Casimir bounds for a Heisenberg magnet in a field on the infinite square lattice with a triangle on each bond

Site i has spin sᵢ and spin vector Sᵢ (ħ = 1), for which its name also stands. Letters name the sites of a cell, subscripts give the cell's coordinates, and H is the sum of h over all translations. Enclose the ground-state energy per cell, e₀, for
  (a) h = a₀₀·a₁₀ + a₀₀·a₀₁ + a₀₀·b₀₀ + a₁₀·b₀₀ + a₀₀·c₀₀ + a₀₁·c₀₀ − 7(a₀₀ᶻ + b₀₀ᶻ + c₀₀ᶻ), with all spins 1
  (b) h = a₀₀·a₁₀ + a₀₀·a₀₁ + 2a₀₀·b₀₀ + 2a₁₀·b₀₀ + 2a₀₀·c₀₀ + 2a₀₁·c₀₀ − 5(a₀₀ᶻ + b₀₀ᶻ + c₀₀ᶻ), with all spins 1/2

Bounds are rounded outwards (lower ones down, upper ones up). Percentages come from the rounded numbers as printed.

(a) Giving each term its own lowest eigenvalue, e₀ ≥ −33. Larger blocks can do better, and the addition of angular momenta solves some of them. Translates of a term count as the same term.

If the spins of two groups of sites add up to p ≥ q, the scalar product of their spin vectors is at least −q(p + 1). Two groups of sites whose spins add up to p and q have, at total spin S, a scalar product of at least [S(S+1) − p(p+1) − q(q+1)]/2. When a block's field μ equals one of its allowed values of S, S(S+1)/2 − μS is least there. Allowing single bonds to take shares of the field, write h as the sum of the left sides in
  3(−b₀₀ᶻ) ≥ −3
  4(−c₀₀ᶻ) ≥ −4
  a₀₁·a₀₀ ≥ −1·2 = −2
  a₀₁·c₀₀ − (c₀₀ + a₀₁)ᶻ ≥ (2 − 2·2)/2 − 1 = −2
  a₁₀·a₀₀ ≥ −2
  a₁₀·b₀₀ − 2(b₀₀ + a₁₀)ᶻ ≥ (6 − 2·2)/2 − 4 = −3
  a₀₀·b₀₀ − 2(a₀₀ + b₀₀)ᶻ ≥ −3
  a₀₀·c₀₀ − 2(a₀₀ + c₀₀)ᶻ ≥ −3
The shared terms add up: −3 − 1·2 − 1·2 = −7 for b₀₀ᶻ; −4 − 1 − 1·2 = −7 for c₀₀ᶻ; −1 − 1·2 − 1·2 − 1·2 = −7 for a₀₀ᶻ. So e₀ ≥ −22.

Allowing stars (a site with some of its neighbours), write h as the sum of the left sides in
  (1/3)[a₀₁·a₀₀ − (a₀₀ + a₀₁)ᶻ] ≥ (1/3)[(2 − 2·2)/2 − 1] = −2/3
  (1/3)[a₁₀·a₀₀ − (a₀₀ + a₁₀)ᶻ] ≥ −2/3
  (1/3)[a₁₁·(c₁₀ + b₀₁) − 3(c₁₀ + b₀₁ + a₁₁)ᶻ] ≥ (1/3)[(12 − 2 − 6)/2 − 9] = −7/3
  (2/3)[a₀₀·(b₀₀ + c₀₀) − 3(a₀₀ + b₀₀ + c₀₀)ᶻ] ≥ (2/3)[(12 − 2 − 6)/2 − 9] = −14/3
  (1/3)[a₁₁·(c₁₀ + b₀₁ + b₁₁) − 4(c₁₀ + b₀₁ + a₁₁ + b₁₁)ᶻ] ≥ (1/3)[(20 − 2 − 12)/2 − 16] = −13/3
  (1/3)[a₁₁·(c₁₀ + b₀₁ + c₁₁) − 4(c₁₀ + b₀₁ + a₁₁ + c₁₁)ᶻ] ≥ −13/3
  (1/3)a₁₁·(a₁₀ + a₀₁ + a₂₁ + a₁₂) ≥ −(1/3)·1·5 = −5/3
Here 1/3 + (1/3)·2 = 1 for a₀₀·a₀₁, a₀₀·a₁₀; −(1/3)·2 − (1/3)·2 − (1/3)·3 − (2/3)·3 − (1/3)·4 − (1/3)·4 = −7 for a₀₀ᶻ; 1/3 + 1/3 + 1/3 = 1 for a₀₁·c₀₀, a₁₀·b₀₀; −(1/3)·3 − (2/3)·3 − (1/3)·4 − (1/3)·8 = −7 for c₀₀ᶻ; −(1/3)·3 − (2/3)·3 − (1/3)·8 − (1/3)·4 = −7 for b₀₀ᶻ; 2/3 + 1/3 = 1 for a₀₀·b₀₀, a₀₀·c₀₀. So e₀ ≥ −56/3 ≥ −18.6667.

Over all pairs of a group with total spin S, Σ Sᵢ·Sⱼ = [S(S+1) − Σ sᵢ(sᵢ+1)]/2. Allowing fully connected groups, write h as the sum of the left sides in
  (7/3)(−b₀₀ᶻ) ≥ −7/3
  (7/3)(−c₀₀ᶻ) ≥ −7/3
  (1/6)a₁₁·(a₁₀ + a₀₁ + a₂₁ + a₁₂) ≥ −(1/6)·1·5 = −5/6
  (1/3)[a₁₁·(c₁₀ + b₀₁ + b₁₁ + c₁₁) − 5(c₁₀ + b₀₁ + a₁₁ + b₁₁ + c₁₁)ᶻ] ≥ (1/3)[(30 − 2 − 20)/2 − 25] = −7
  (2/3)[a₀₀·b₀₀ + a₀₀·a₁₀ + b₀₀·a₁₀ − 2(a₀₀ + b₀₀ + a₁₀)ᶻ] ≥ (2/3)[(6 − 3·2)/2 − 4] = −8/3
  (2/3)[a₀₀·c₀₀ + a₀₀·a₀₁ + c₀₀·a₀₁ − 2(a₀₀ + c₀₀ + a₀₁)ᶻ] ≥ −8/3
Here −7/3 − (1/3)·10 − (2/3)·2 = −7 for b₀₀ᶻ, c₀₀ᶻ; (1/6)·2 + 2/3 = 1 for a₀₀·a₀₁, a₀₀·a₁₀; 1/3 + 2/3 = 1 for a₀₁·c₀₀, a₁₀·b₀₀, a₀₀·b₀₀, a₀₀·c₀₀; −(1/3)·5 − (2/3)·4 − (2/3)·4 = −7 for a₀₀ᶻ. So e₀ ≥ −107/6 ≥ −17.8334. Allowing bipartite blocks (two groups with every bond between them) gains nothing.

For an upper bound, take the state, repeated under the translations (x, y) with x + y even, with
  a₀₀ᶻ = b₀₀ᶻ = b₁₀ᶻ = c₀₀ᶻ = c₁₀ᶻ = 1, a₁₀ᶻ = −1
A bond between separate factors of the state gives ⟨Sᵢᶻ⟩⟨Sⱼᶻ⟩. Two cells give e₀ ≤ [−1 − 1 + 1 − 1 + 1 − 1 − 1 − 1 − 1 + 1 − 1 + 1 − 7·4]/2 = −16.

Hence −17.8334 ≤ e₀ ≤ −16, a gap of 11% of the trial energy's depth below the spectrum's mean (at 0).

(b) Term by term, e₀ ≥ −15.

Allowing single bonds to take shares of the field, write h as the sum of the left sides in
  −b₀₀ᶻ ≥ −1/2
  4(−c₀₀ᶻ) ≥ −2
  a₀₁·a₀₀ ≥ −(1/2)·(3/2) = −3/4
  a₀₁·c₀₀ ≥ −3/4
  a₀₁·c₀₀ − (c₀₀ + a₀₁)ᶻ ≥ (2 − 2·(3/4))/2 − 1 = −3/4
  a₁₀·a₀₀ ≥ −3/4
  2[a₁₀·b₀₀ − (b₀₀ + a₁₀)ᶻ] ≥ 2[(2 − 2·(3/4))/2 − 1] = −3/2
  2[a₀₀·b₀₀ − (a₀₀ + b₀₀)ᶻ] ≥ −3/2
  2a₀₀·c₀₀ ≥ −2·(1/2)·(3/2) = −3/2
Here −1 − 2 − 2 = −5 for b₀₀ᶻ, a₀₀ᶻ; −4 − 1 = −5 for c₀₀ᶻ; 1 + 1 = 2 for a₀₁·c₀₀. So e₀ ≥ −10.

Allowing stars, write h as the sum of the left sides in
  (5/3)[a₁₁·(c₁₀ + b₀₁) − (3/2)(c₁₀ + b₀₁ + a₁₁)ᶻ] ≥ (5/3)[(15/4 − 3/4 − 2)/2 − 9/4] = −35/12
  (5/3)[a₀₀·(b₀₀ + c₀₀) − (3/2)(a₀₀ + b₀₀ + c₀₀)ᶻ] ≥ −35/12
  (1/6)a₁₁·(a₁₀ + a₀₁ + a₂₁ + a₁₂) ≥ −(1/6)·(1/2)·3 = −1/4
  (1/3)a₁₁·(a₁₀ + c₁₀ + a₀₁ + b₀₁ + b₁₁ + c₁₁ + a₂₁ + a₁₂) ≥ −(1/3)·(1/2)·5 = −5/6
Here 5/3 + 1/3 = 2 for a₀₁·c₀₀, a₁₀·b₀₀, a₀₀·b₀₀, a₀₀·c₀₀; −(5/3)·(3/2) − (5/3)·(3/2) = −5 for a₀₀ᶻ, c₀₀ᶻ, b₀₀ᶻ; (1/6)·2 + (1/3)·2 = 1 for a₀₀·a₀₁, a₀₀·a₁₀. So e₀ ≥ −83/12 ≥ −6.9167.

Allowing fully connected groups, write h as the sum of the left sides in
  (3/8)[a₁₁·(c₁₀ + b₀₁ + b₁₁) − 2(c₁₀ + b₀₁ + a₁₁ + b₁₁)ᶻ] ≥ (3/8)[(6 − 3/4 − 15/4)/2 − 4] = −39/32
  (3/8)[a₁₁·(c₁₀ + b₀₁ + c₁₁) − 2(c₁₀ + b₀₁ + a₁₁ + c₁₁)ᶻ] ≥ −39/32
  (3/8)[a₀₁·(c₀₀ + b₀₁ + c₀₁) − 2(c₀₀ + a₀₁ + b₀₁ + c₀₁)ᶻ] ≥ −39/32
  (3/8)[a₁₀·(b₀₀ + b₁₀ + c₁₀) − 2(b₀₀ + a₁₀ + b₁₀ + c₁₀)ᶻ] ≥ −39/32
  (1/16)a₁₁·(a₁₀ + a₀₁ + a₂₁ + a₁₂) ≥ −(1/16)·(1/2)·3 = −3/32
  (13/24)[a₀₀·b₀₀ + a₀₀·a₁₀ + b₀₀·a₁₀] ≥ (13/24)(3/4 − 3·(3/4))/2 = −13/32
  (1/3)[a₀₀·b₀₀ + a₀₀·a₁₀ + b₀₀·a₁₀ − (3/2)(a₀₀ + b₀₀ + a₁₀)ᶻ] ≥ (1/3)[(15/4 − 3·(3/4))/2 − 9/4] = −1/2
  (13/24)[a₀₀·c₀₀ + a₀₀·a₀₁ + c₀₀·a₀₁] ≥ −13/32
  (1/3)[a₀₀·c₀₀ + a₀₀·a₀₁ + c₀₀·a₀₁ − (3/2)(a₀₀ + c₀₀ + a₀₁)ᶻ] ≥ −1/2
Here 3/8 + 3/8 + 3/8 + 13/24 + 1/3 = 2 for a₀₁·c₀₀, a₁₀·b₀₀, a₀₀·b₀₀, a₀₀·c₀₀; −(3/8)·2 − (3/8)·2 − (3/8)·2 − (3/8)·2 − (1/3)·3 − (1/3)·3 = −5 for a₀₀ᶻ; −(3/8)·2 − (3/8)·4 − (3/8)·4 − (3/8)·2 − (1/3)·(3/2) = −5 for c₀₀ᶻ; −(3/8)·4 − (3/8)·2 − (3/8)·2 − (3/8)·4 − (1/3)·(3/2) = −5 for b₀₀ᶻ; (1/16)·2 + 13/24 + 1/3 = 1 for a₀₀·a₀₁, a₀₀·a₁₀. So e₀ ≥ −217/32 ≥ −6.7813. Allowing bipartite blocks gains nothing.

For an upper bound, take the state, repeated under the translations (x, y) with x + y even, with
  a₁₀ and b₀₀ + c₁₀ + a₂₀ (spin 3/2) coupled to spin 1 up, with scalar product −5/4 and ⟨b₀₀ᶻ⟩ = ⟨c₁₀ᶻ⟩ = ⟨a₂₀ᶻ⟩ = 5/12, ⟨a₁₀ᶻ⟩ = −1/4
  b₀₁ᶻ = c₁₁ᶻ = 1/2
In a group of sites at its largest spin p, Sᵢ acts as sᵢ/p times the group's spin, and an inner bond gives sᵢsⱼ. The moments follow from a rule: if spins p and q are coupled to total spin S with Sᶻ = S, the first has the mean z component [S(S+1) + p(p+1) − q(q+1)]/(2S + 2). Two cells give e₀ ≤ [(5/12)·(−1/4) + (5/12)·(−1/4) + 2·(5/12)·(5/12) + 2·(−5/12) + 2·(5/12)·(1/2) + 2·(1/2)·(−1/4) − 5/12 + (−1/4)·(5/12) + 2·(−1/4)·(1/2) + 2·(1/2)·(5/12) + 2·(−5/12) + 2·(5/12)·(5/12) − 5·2]/2 = −1637/288 ≤ −5.6840.

Hence −6.7813 ≤ e₀ ≤ −5.6840, a gap of 19% of the trial energy's depth below the spectrum's mean (at 0).